Forces and potentials from energy bounds for ¹Σ⁺, ³Σ⁺ and ³Π in CHeH⁷⁺ (line, R = 0.5 bohr)

Two electrons move in the continuum around fixed nuclei: C, He and H lie on a line in that order, with spacing R, where R = 0.5. In atomic units Ĥ = h₁ + h₂ + 1/r₁₂, with h = −∇²/2 − 6/r_C − 2/r_He − 1/r_H. Energies omit the nuclear repulsion, 2/0.5 + 12/0.5 + 6/1 = 34. The point group is C∞v, of whose rotations about the z axis only multiples of 45° are used to sort the states. In each of the sectors ¹Σ⁺ (totally symmetric), ³Σ⁺ and ³Π (transforming like x), the levels are E₀ ≤ E₁ ≤ …, with each multiplet counted once. What does an enclosure of E₀ prove about the exact state?

Bounds are rounded outwards (lower ones and ρ down, upper ones up), and the factor 2λ + 2c − s is rounded up. Relative widths come from the printed numbers.

Certified lower bounds on the levels of h include −23.123 (1σ), −11.020 (2σ), −8.126 (1π), −7.202 (3σ), −5.247 (4σ), −4.538 (2π) and −3.891 (3π). Their sums bound the levels of Ĥ, as the repulsion is positive. Bazley's projection, 1/r₁₂ ≥ (Q r₁₂ Q)⁻¹ with Q spanned by the pairs of 28 orbitals, restores part of it:

sector | some low configurations without repulsion | Bazley's E₀ ≥ | Bazley's E₁ ≥
¹Σ⁺ | (1σ)² −46.246, 1σ 2σ −34.143, 1σ 3σ −30.325 | −42.922 | −32.273
³Σ⁺ | 1σ 2σ −34.143, 1σ 3σ −30.325, 1σ 4σ −28.370 | −32.618 | −29.075
³Π | 1σ 1π −31.249, 1σ 2π −27.661, 1σ 3π −27.014 | −29.786 | −26.767

A normalized ψ of K correlated Gaussians has λ = ⟨Ĥ⟩ and r = (Ĥ − λ)ψ. Even with half its kinetic energy, h is certified to stay above −43. So with T the electrons' kinetic energy and any s > 0, Ĥ + c ≥ (T + s)/2 for c = 86 + s/2. Given ρ ≤ E₁ and μ ≥ ⟨r|(Ĥ + c)⁻¹|r⟩, the weighted Temple inequality bounds λ − E₀ by ε = μ(ρ + c)/(ρ − λ). Where Bazley's bound on E₀ is closer, ε is the distance to that. The part χ of ψ orthogonal to the exact state lies above ρ and has ⟨χ|Ĥ − E₀|χ⟩ ≤ ε, so ‖χ‖² ≤ b = ε/(ρ − λ) and ⟨χ|T|χ⟩ ≤ τ = 2ε + (2λ + 2c − s)b. By hydrogen's inequality ⟨χ|1/r|χ⟩ ≤ ‖χ‖‖∇χ‖, its 1/r₁₂ is at most √(bτ), and its Σ1/r over both electrons twice that. For an operator A ≥ 0, √⟨A⟩ obeys the triangle inequality, so the exact mean lies between the two values (√⟨ψ|A|ψ⟩ ± √⟨χ|A|χ⟩)², once the larger is divided by 1 − b. Each step is rounded outwards, with μ covering the rounding of λ, and each ± has one more unit in its last digit for the rounding of the root before it.

¹Σ⁺ has ρ = −32.28, s = 20 and c = 96. Some smaller bases give:

K | λ | μ | ε | b | τ | √(T in ψ) ± √τ | exact T
16 | −42.664 | 0.0215 | 0.132 | 0.0128 | 1.38 | 5.68 ± 1.19 | [20, 48]
32 | −42.6721 | 0.00246 | 0.0151 | 0.00146 | 0.157 | 5.681 ± 0.398 | [27.9, 37.1]
64 | −42.67304 | 0.000209 | 0.00129 | 0.000125 | 0.0135 | 5.681 ± 0.118 | [30.9, 33.7]

At K = 128 (13 s), λ = −42.6731096 and μ = 1.44×10⁻⁵. Rounding up, ε = 0.0000883, b = 0.0000883/10.3931096 = 8.50×10⁻⁶, τ = 2·0.0000883 + 86.66·8.50×10⁻⁶ = 0.000914 and √(bτ) = 8.82×10⁻⁵.

A | mean in ψ | its root ± √(bound in χ) | exact mean | relative width
T | 32.26826 | 5.6805 ± 0.0304 | [31.92, 32.62] | 2.2%
1/r₁₂ | 3.414859 | 1.84793 ± 0.00941 | [3.380, 3.450] | 2.0%
Σ1/r_C | 11.26591 | 3.3565 ± 0.0134 | [11.17, 11.36] | 1.7%
Σ1/r_He | 4.32956 | 2.0808 ± 0.0134 | [4.27, 4.39] | 2.8%
Σ1/r_H | 2.10166 | 1.4497 ± 0.0134 | [2.062, 2.141] | 3.8%

³Σ⁺ has ρ = −29.075, s = 20 and c = 96. Some smaller bases give:

K | λ | μ | ε | b | τ | √(T in ψ) ± √τ | exact T
32 | −32.593 | 0.0124 | 0.025 | 0.00711 | 0.810 | 5.090 ± 0.901 | [17, 37]
64 | −32.5987 | 0.00120 | 0.0193 | 0.00548 | 0.624 | 5.090 ± 0.791 | [18, 35]
128 | −32.59913 | 0.000101 | 0.00192 | 0.000545 | 0.0621 | 5.090 ± 0.251 | [23.4, 28.6]

At K = 256 (40 s), λ = −32.599163 and μ = 1.38×10⁻⁵. Rounding up, ε = 0.000263, b = 0.000263/3.524163 = 7.47×10⁻⁵, τ = 2·0.000263 + 106.81·7.47×10⁻⁵ = 0.00851 and √(bτ) = 0.000798.

A | mean in ψ | its root ± √(bound in χ) | exact mean | relative width
T | 25.91162 | 5.0903 ± 0.0924 | [24.9, 26.9] | 7.7%
1/r₁₂ | 1.50057 | 1.2250 ± 0.0284 | [1.43, 1.58] | 10%
Σ1/r_C | 7.82470 | 2.7973 ± 0.0401 | [7.60, 8.06] | 5.9%
Σ1/r_He | 5.03074 | 2.2429 ± 0.0401 | [4.85, 5.22] | 7.4%
Σ1/r_H | 3.00166 | 1.7325 ± 0.0401 | [2.86, 3.15] | 9.7%

³Π has ρ = −26.767, s = 20 and c = 96 (its Gaussians also reach ³Φ, which Bazley's bound puts above −26.423). Some smaller bases give:

K | λ | μ | ε | b | τ | √(T in ψ) ± √τ | exact T
32 | −29.7646 | 0.00304 | 0.0214 | 0.00714 | 0.846 | 4.789 ± 0.921 | [14, 33]
64 | −29.7658 | 0.000514 | 0.0119 | 0.00397 | 0.471 | 4.789 ± 0.688 | [16, 31]
128 | −29.76601 | 0.000122 | 0.00282 | 0.000941 | 0.112 | 4.789 ± 0.336 | [19.8, 26.3]

At K = 256 (71 s), λ = −29.766053 and μ = 3.58×10⁻⁵. Rounding up, ε = 0.000827, b = 0.000827/2.999053 = 0.000276, τ = 2·0.000827 + 112.47·0.000276 = 0.0327 and √(bτ) = 0.00301.

A | mean in ψ | its root ± √(bound in χ) | exact mean | relative width
T | 22.9337 | 4.789 ± 0.182 | [21.2, 24.8] | 16%
1/r₁₂ | 1.42470 | 1.1936 ± 0.0550 | [1.29, 1.56] | 19%
Σ1/r_C | 7.49255 | 2.7373 ± 0.0777 | [7.07, 7.93] | 11%
Σ1/r_He | 3.56758 | 1.8888 ± 0.0777 | [3.28, 3.87] | 17%
Σ1/r_H | 2.03402 | 1.4262 ± 0.0777 | [1.81, 2.27] | 23%

The total energy E is E₀ ∈ [λ − ε, λ] plus the centres' own 34. The virial theorem gives the force on a uniform stretch, −R dE/dR = E + ⟨T⟩:

state | E | E + ⟨T⟩ | dE/dR | the frame tends to
¹Σ⁺ | [−8.6732, −8.6731] | [23.2468, 23.9469] | [−47.9, −46.4] | expand
³Σ⁺ | [1.4005, 1.4009] | [26.3005, 28.3009] | [−56.7, −52.6] | expand
³Π | [4.2331, 4.2340] | [25.4331, 29.0340] | [−58.1, −50.8] | expand

The exact means are ordered (with overlapping ones in braces) as follows.
T: ³Π < ³Σ⁺ < ¹Σ⁺
1/r₁₂: {³Π, ³Σ⁺} < ¹Σ⁺
Σ1/r_C: {³Π, ³Σ⁺} < ¹Σ⁺
Σ1/r_He: ³Π < ¹Σ⁺ < ³Σ⁺
Σ1/r_H: {³Π, ¹Σ⁺} < ³Σ⁺